Local energies for the quantum Fredrickson–Andersen model on a triangle with a tail

The bonds ⟨ij⟩ are 1–2, 1–3, 2–3, 3–4. Each site is 0 or 1 (excited, at energy δ), and at least one is excited. A site flips with amplitude −g times its number of excited neighbours. Enclose the lowest eigenvalue E₀ for
  (a) g = 2 on site 4 and 1 elsewhere; δ = 4
  (b) g = 1 on sites 1, 2 and 3 elsewhere; δ = 3
  (c) g = 3; δ = 8

Bounds are rounded outwards (lower ones down, upper ones up). Percentages come from the rounded numbers as printed.

(a) No off-diagonal element is positive, so by Perron–Frobenius some ground state is nonnegative and has every symmetry. Up to the site permutation (1 2), the amplitudes (with their weights) are ψ₁ on 1000 (2), ψ₂ on 0010 (1), ψ₃ on 0001 (1), ψ₄ on 1100 (1), ψ₅ on 1010 (2), ψ₆ on 1001 (2), ψ₇ on 0011 (1), ψ₈ on 1110 (1), ψ₉ on 1101 (1), ψ₁₀ on 1011 (2), ψ₁₁ on 1111 (1). The weight w counts the configurations that share an amplitude. H is symmetric for the squared norm Σ wψ², and ⟨H⟩ = Σ wψ(Hψ)/Σ wψ². On the amplitudes, H acts as
  (Hψ)₁ = 4ψ₁ − ψ₄ − ψ₅
  (Hψ)₂ = 4ψ₂ − 2ψ₅ − 2ψ₇
  (Hψ)₃ = 4ψ₃ − ψ₇
  (Hψ)₄ = −2ψ₁ + 8ψ₄ − 2ψ₈
  (Hψ)₅ = −ψ₁ − ψ₂ + 8ψ₅ − 2ψ₈ − 2ψ₁₀
  (Hψ)₆ = 8ψ₆ − ψ₉ − 2ψ₁₀
  (Hψ)₇ = −2ψ₂ − ψ₃ + 8ψ₇ − 2ψ₁₀
  (Hψ)₈ = −2ψ₄ − 4ψ₅ + 12ψ₈ − 2ψ₁₁
  (Hψ)₉ = −2ψ₆ + 12ψ₉ − 3ψ₁₁
  (Hψ)₁₀ = −2ψ₅ − 2ψ₆ − ψ₇ + 12ψ₁₀ − 2ψ₁₁
  (Hψ)₁₁ = −2ψ₈ − 3ψ₉ − 4ψ₁₀ + 16ψ₁₁
The row sums are 2, 0, 3, 4, 2, 5, 3, 4, 7, 5, 7, so E₀ ≥ 0 (Gershgorin).

For any positive ψ, the lowest level is a weighted average of the entry-by-entry ratios Hψ/ψ, as the overlap of ψ with that nonnegative ground state shows. So the least ratio is a lower bound (Barta), while ⟨H⟩ is an upper bound. ψ = (2, 4, 1, 2, 2, 1, 2, 2, 1, 1, 1) gives Hψ = (4, 8, 2, 8, 4, 5, 5, 10, 7, 2, 5), with ratios 2, 2, 2, 4, 2, 5, 2.5, 5, 7, 2, 5. The least gives E₀ ≥ 2, and ⟨H⟩ = (16 + 32 + 2 + 16 + 16 + 10 + 10 + 20 + 7 + 4 + 5)/(8 + 16 + 1 + 4 + 8 + 2 + 4 + 4 + 1 + 2 + 1) = 46/17 ≤ 2.7059.

ψ = (8, 19, 6, 5, 8, 2, 9, 5, 2, 4, 3) gives Hψ = (19, 42, 15, 14, 19, 6, 20, 12, 11, 13, 16), with ratios of about 2.375, 2.21, 2.5, 2.8, 2.375, 3, 2.22, 2.4, 5.5, 3.25, 5.33. The least gives E₀ ≥ 42/19 ≥ 2.2105, and ⟨H⟩ = (304 + 798 + 90 + 70 + 304 + 24 + 180 + 60 + 22 + 104 + 48)/(128 + 361 + 36 + 25 + 128 + 8 + 81 + 25 + 4 + 32 + 9) = 668/279 ≤ 2.3943.

Hence 2.2105 ≤ E₀ ≤ 2.3943, a gap of 11% of the trial energy's depth below the best unsymmetrized configuration (at 4). Numerically (uncertified) E₀ ≈ 2.3528, so the lower bound has 77% of the slack.

(b) Now
  (Hψ)₁ = 3ψ₁ − ψ₄ − 3ψ₅
  (Hψ)₂ = 3ψ₂ − 2ψ₅ − 3ψ₇
  (Hψ)₃ = 3ψ₃ − 3ψ₇
  (Hψ)₄ = −2ψ₁ + 6ψ₄ − 6ψ₈
  (Hψ)₅ = −3ψ₁ − ψ₂ + 6ψ₅ − 2ψ₈ − 3ψ₁₀
  (Hψ)₆ = 6ψ₆ − ψ₉ − 6ψ₁₀
  (Hψ)₇ = −3ψ₂ − 3ψ₃ + 6ψ₇ − 2ψ₁₀
  (Hψ)₈ = −6ψ₄ − 4ψ₅ + 9ψ₈ − 3ψ₁₁
  (Hψ)₉ = −2ψ₆ + 9ψ₉ − 9ψ₁₁
  (Hψ)₁₀ = −3ψ₅ − 6ψ₆ − ψ₇ + 9ψ₁₀ − 2ψ₁₁
  (Hψ)₁₁ = −3ψ₈ − 9ψ₉ − 4ψ₁₀ + 12ψ₁₁
The row sums are −1, −2, 0, −2, −3, −1, −2, −4, −2, −3, −4, so E₀ ≥ −4.

ψ = (3, 3, 2, 4, 4, 4, 3, 5, 5, 4, 5) gives Hψ = (−7, −8, −3, −12, −10, −5, −5, −10, −8, −13, −16), with ratios of about −2.33, −2.67, −1.5, −3, −2.5, −1.25, −1.67, −2, −1.6, −3.25, −3.2. The least gives E₀ ≥ −13/4 = −3.25, and ⟨H⟩ = (−42 − 24 − 6 − 48 − 80 − 40 − 15 − 50 − 40 − 104 − 80)/(18 + 9 + 4 + 16 + 32 + 32 + 9 + 25 + 25 + 32 + 25) = −529/227 ≤ −2.3303.

ψ = (11, 11, 6, 16, 15, 13, 10, 19, 18, 15, 20) gives Hψ = (−28, −27, −12, −40, −37, −30, −21, −45, −44, −38, −39), with ratios of about −2.55, −2.45, −2, −2.5, −2.47, −2.31, −2.1, −2.37, −2.44, −2.53, −1.95. The least gives E₀ ≥ −28/11 ≥ −2.5455, and ⟨H⟩ = (−616 − 297 − 72 − 640 − 1110 − 780 − 210 − 855 − 792 − 1140 − 780)/(242 + 121 + 36 + 256 + 450 + 338 + 100 + 361 + 324 + 450 + 400) = −3646/1539 ≤ −2.3690.

Hence −2.5455 ≤ E₀ ≤ −2.3690, a gap of 3.3% of the trial energy's depth below the best unsymmetrized configuration (at 3). Numerically E₀ ≈ −2.3743, so the lower bound has 97% of the slack.

(c) Now
  (Hψ)₁ = 8ψ₁ − 3ψ₄ − 3ψ₅
  (Hψ)₂ = 8ψ₂ − 6ψ₅ − 3ψ₇
  (Hψ)₃ = 8ψ₃ − 3ψ₇
  (Hψ)₄ = −6ψ₁ + 16ψ₄ − 6ψ₈
  (Hψ)₅ = −3ψ₁ − 3ψ₂ + 16ψ₅ − 6ψ₈ − 3ψ₁₀
  (Hψ)₆ = 16ψ₆ − 3ψ₉ − 6ψ₁₀
  (Hψ)₇ = −3ψ₂ − 3ψ₃ + 16ψ₇ − 6ψ₁₀
  (Hψ)₈ = −6ψ₄ − 12ψ₅ + 24ψ₈ − 3ψ₁₁
  (Hψ)₉ = −6ψ₆ + 24ψ₉ − 9ψ₁₁
  (Hψ)₁₀ = −3ψ₅ − 6ψ₆ − 3ψ₇ + 24ψ₁₀ − 6ψ₁₁
  (Hψ)₁₁ = −3ψ₈ − 9ψ₉ − 12ψ₁₀ + 32ψ₁₁
The row sums are 2, −1, 5, 4, 1, 7, 4, 3, 9, 6, 8, so E₀ ≥ −1.

ψ = (5, 6, 2, 5, 5, 2, 3, 5, 2, 3, 3) gives Hψ = (10, 9, 7, 20, 8, 8, 6, 21, 9, 18, 27), with ratios 2, 1.5, 3.5, 4, 1.6, 4, 2, 4.2, 4.5, 6, 9. The least gives E₀ ≥ 3/2 = 1.5, and ⟨H⟩ = (100 + 54 + 14 + 100 + 80 + 32 + 18 + 105 + 18 + 108 + 81)/(50 + 36 + 4 + 25 + 50 + 8 + 9 + 25 + 4 + 18 + 9) = 355/119 ≤ 2.9832.

ψ = (12, 17, 4, 10, 12, 3, 7, 10, 3, 5, 4) gives Hψ = (30, 43, 11, 28, 30, 9, 19, 24, 18, 21, 11), with ratios of about 2.5, 2.53, 2.75, 2.8, 2.5, 3, 2.71, 2.4, 6, 4.2, 2.75. The least gives E₀ ≥ 12/5 = 2.4, and ⟨H⟩ = (720 + 731 + 44 + 280 + 720 + 54 + 133 + 240 + 54 + 210 + 44)/(288 + 289 + 16 + 100 + 288 + 18 + 49 + 100 + 9 + 50 + 16) = 3230/1223 ≤ 2.6411.

Hence 2.4 ≤ E₀ ≤ 2.6411, a gap of 4.5% of the trial energy's depth below the best unsymmetrized configuration (at 8). Numerically E₀ ≈ 2.6206, so the lower bound has 91% of the slack.